Density-matrix bounds for methyl hydroperoxide (CH₃OOH) as it twists about O1–O2, (6e, 6o)

The model geometry is Cs, with these bond lengths in Å: C–O1 1.40; O1–O2 1.43; C–H1, C–H2 1.09; C–H3 1.09; O2–H4 0.97. Angles: O2–O1–C 109°, H3–C–O1 104°, H1–C–O1 111°, H4–O2–O1 102°. Dihedrals: H1–C–O1–O2 61°, O2–O1–C–H3 180°, H4–O2–O1–C 180°. From there the two halves turn rigidly about O1–O2, until the dihedral C–O1–O2–H4 is θ = 0°, 30°, 60°, 90°, 120°, 150° and 180°. At each point H is the Coulomb Hamiltonian of 6 electrons in the 6 natural orbitals of a singlet CASSCF/cc-pVDZ solution, with 10 inner orbitals kept full. This finite model is defined by its integrals in double precision, and its lower bounds say nothing about the continuum.

Orbitals at 180° (main atomic weights):
1: σ(C–H3); C 2p 39%, H3 1s 38%
2: σ(C–O1); O1 2p 54%, C 2p 33%
3: σ(O1–O2); O2 2p 50%, O1 2p 47%
4: σ*(O1–O2); O2 2p 43%, O1 2p 42%
5: σ*(C–O1); C 2p 40%, O1 2p 26%
6: σ*(C–H3); H3 1s 53%, C 2p 34%

E(θ) is H's lowest singlet eigenvalue, in millihartree (mEh) from −189.813 hartree. The correlation energy will mean its depth below the restricted Hartree–Fock solution of H that is reached from Φ, the closed-shell determinant of these orbitals with most weight in that state. How do the lower bounds hold up along this path, and do MP2 or coupled cluster fall below them?

Energy bounds are rounded outwards (lower ones down, upper ones up), and MP2, CCSD and CCSD(T) energies towards E. The bounds' gaps, and the percentages that follow, come from the printed numbers.

⟨H⟩ is linear in the one- and two-electron density matrices (the moments), so its minimum under conditions that every state obeys is a lower bound, here certified in interval arithmetic. The minimizing moments are called the optimum. With annihilators a, occupations n = a†a and their total N, ⟨B†B⟩ ≥ 0 for any linear combination B of monomials aa (D), a†a† (Q) or a†a (G). For aaa (T1) or a†aa (T2), the three-electron terms cancel in ⟨B†B + BB†⟩ ≥ 0. The moments are spin-invariant, and obey the sum rules ⟨X(N − 6)⟩ = ⟨XS_z⟩ = 0 for X = 1 or a†a.

Full CI gives the trial state Ψ, which is numerically exact, so the gaps below are the lower bounds' own slack.
θ | natural occupations | weight of Φ | correlation energy | E ≤
0° | 1.98 1.98 1.94 0.06 0.02 0.02 | 0.95 | 90.3 | −78.921
30° | 1.98 1.98 1.94 0.06 0.02 0.02 | 0.95 | 90.4 | −81.845
60° | 1.98 1.97 1.94 0.06 0.02 0.02 | 0.95 | 90.6 | −86.997
90° | 1.98 1.98 1.94 0.06 0.02 0.02 | 0.95 | 90.7 | −90.276
120° | 1.98 1.98 1.94 0.06 0.02 0.02 | 0.95 | 90.7 | −91.047
150° | 1.98 1.98 1.94 0.06 0.02 0.02 | 0.95 | 90.6 | −90.551
180° | 1.98 1.98 1.94 0.06 0.02 0.02 | 0.95 | 90.5 | −90.198

Lower bounds, with each gap as a share of the correlation energy:
θ | DQ | DQG | DQG+T1 | DQG+T1+T2
0° | −227.9 (165%) | −83.64 (5.2%) | −79.902 (1.1%) | −79.048 (0.14%)
30° | −231.0 (165%) | −86.57 (5.2%) | −82.827 (1.1%) | −81.972 (0.14%)
60° | −236.3 (165%) | −91.73 (5.2%) | −87.978 (1.1%) | −87.124 (0.14%)
90° | −239.4 (164%) | −95.01 (5.2%) | −91.253 (1.1%) | −90.402 (0.14%)
120° | −239.6 (164%) | −95.77 (5.2%) | −92.018 (1.1%) | −91.173 (0.14%)
150° | −238.6 (163%) | −95.28 (5.2%) | −91.516 (1.1%) | −90.676 (0.14%)
180° | −238.1 (163%) | −94.93 (5.2%) | −91.162 (1.1%) | −90.323 (0.14%)
mean seconds | 0.09 | 0.2 | 0.3 | 1.7

Next is the DQG optimum, uncertified. An eigenvalue is the least value of a condition's mean square over B with coefficients of norm 1 (– if above −10⁻⁵).
θ | DQG gap | largest difference from Ψ's occupations | T1 eigenvalue | T2 eigenvalue | gap closed by T1
0° | 4.719 | 0.0032 | −0.0039 | −0.0062 | 79%
30° | 4.725 | 0.0032 | −0.0039 | −0.0063 | 79%
60° | 4.733 | 0.0031 | −0.0039 | −0.0063 | 79%
90° | 4.734 | 0.0031 | −0.0039 | −0.0063 | 79%
120° | 4.723 | 0.0031 | −0.0039 | −0.0063 | 79%
150° | 4.729 | 0.0030 | −0.0038 | −0.0063 | 80%
180° | 4.732 | 0.0030 | −0.0038 | −0.0062 | 80%

At 0°, Ψ has the leading weights |222000⟩ 0.949, |220200⟩ 0.028, |202020⟩ 0.0076 (digits are occupations of that point's natural orbitals, in order). The DQG optimum violates T1, for example on orbitals 2 [σ(C–O1)], 3 [σ(O1–O2)], 4 [σ*(O1–O2)] and 5 [σ*(C–O1)]. Take B₁ = a₅↑a₃↓a₃↑ and B₂ = a₄↑a₃↑a₂↓ (braces are anticommutators).
rounded mean of | Ψ | DQG
{B₁†, B₁} = n₃↑n₃↓n₅↑ + (1−n₃↑)(1−n₃↓)(1−n₅↑) = 1 − n₃↑ − n₃↓ − n₅↑ + n₃↑n₃↓ + n₃↑n₅↑ + n₃↓n₅↑ | 0.0374 | 0.0370
{B₂†, B₂} = n₂↓n₃↑n₄↑ + (1−n₂↓)(1−n₃↑)(1−n₄↑) | 0.0007 | −0.0003
{B₁†, B₂} = −[n₃↑ + (1−n₃↑)]a†₃↓a†₅↑a₄↑a₂↓ = −a†₃↓a†₅↑a₄↑a₂↓ | 0.0034 | 0.0061
The last column's −0.0003 for B₂ is already impossible, and the cross term makes it worse. For B = B₁ − 4B₂, ⟨B†B + BB†⟩ = 0.0370 − 16×0.0003 − 8×0.0061 = −0.0166, against 0.0214 in Ψ. Alone, this 2×2 block, the better of two tried, gives E ≥ −83.46, closing 3.8% of the gap.

At 60°, Ψ has the leading weights |222000⟩ 0.948, |220200⟩ 0.028, |202020⟩ 0.0076. The DQG optimum violates T1, for example on orbitals 2 [σ(C–O1)], 3 [σ(O1–O2)], 4 [σ*(O1–O2)] and 5 [σ*(C–O1)]. Take B₁ = a₅↑a₃↓a₃↑ and B₂ = a₄↑a₃↑a₂↓.
rounded mean of | Ψ | DQG
{B₁†, B₁} = n₃↑n₃↓n₅↑ + (1−n₃↑)(1−n₃↓)(1−n₅↑) = 1 − n₃↑ − n₃↓ − n₅↑ + n₃↑n₃↓ + n₃↑n₅↑ + n₃↓n₅↑ | 0.0380 | 0.0375
{B₂†, B₂} = n₂↓n₃↑n₄↑ + (1−n₂↓)(1−n₃↑)(1−n₄↑) | 0.0007 | −0.0004
{B₁†, B₂} = −[n₃↑ + (1−n₃↑)]a†₃↓a†₅↑a₄↑a₂↓ = −a†₃↓a†₅↑a₄↑a₂↓ | 0.0034 | 0.0061
The last column's −0.0004 for B₂ is already impossible, and the cross term makes it worse. For B = B₁ − 4B₂, ⟨B†B + BB†⟩ = 0.0375 − 16×0.0004 − 8×0.0061 = −0.0177, against 0.0220 in Ψ. Alone, this 2×2 block, the better of two tried, gives E ≥ −91.54, closing 4.0% of the gap.

MP2, CCSD (iterated from the CISD amplitudes) and CCSD(T) are floating-point values for the same H, on the restricted Hartree–Fock solution that Φ relaxes to.
θ | HOMO–LUMO gap (hartree) | MP2 | CCSD | CCSD(T)
0° | 0.99 | −53.0 | −78.58 | −78.762
30° | 0.99 | −55.9 | −81.51 | −81.686
60° | 0.98 | −60.9 | −86.66 | −86.837
90° | 0.98 | −64.1 | −89.94 | −90.117
120° | 0.98 | −64.8 | −90.71 | −90.889
150° | 0.98 | −64.3 | −90.22 | −90.395
180° | 0.98 | −64.0 | −89.87 | −90.043
All the values shown lie above the upper bounds, and so above E.

One point's lower bound and another's upper bound enclose E(0°) − E(120°), which the trial energies put at 12.126.
conditions | at least | at most | width over that
DQG | −83.64 − (−91.047) = 7.407 | −78.921 − (−95.77) = 16.849 | 78%
DQG+T1 | −79.902 − (−91.047) = 11.145 | −78.921 − (−92.018) = 13.097 | 16%
DQG+T1+T2 | −79.048 − (−91.047) = 11.999 | −78.921 − (−91.173) = 12.252 | 2.1%
DQG+T1+T2 proves that 120° is the lowest of these points in this orbital space, whereas DQG+T1 cannot rule out 90°, 150° or 180°.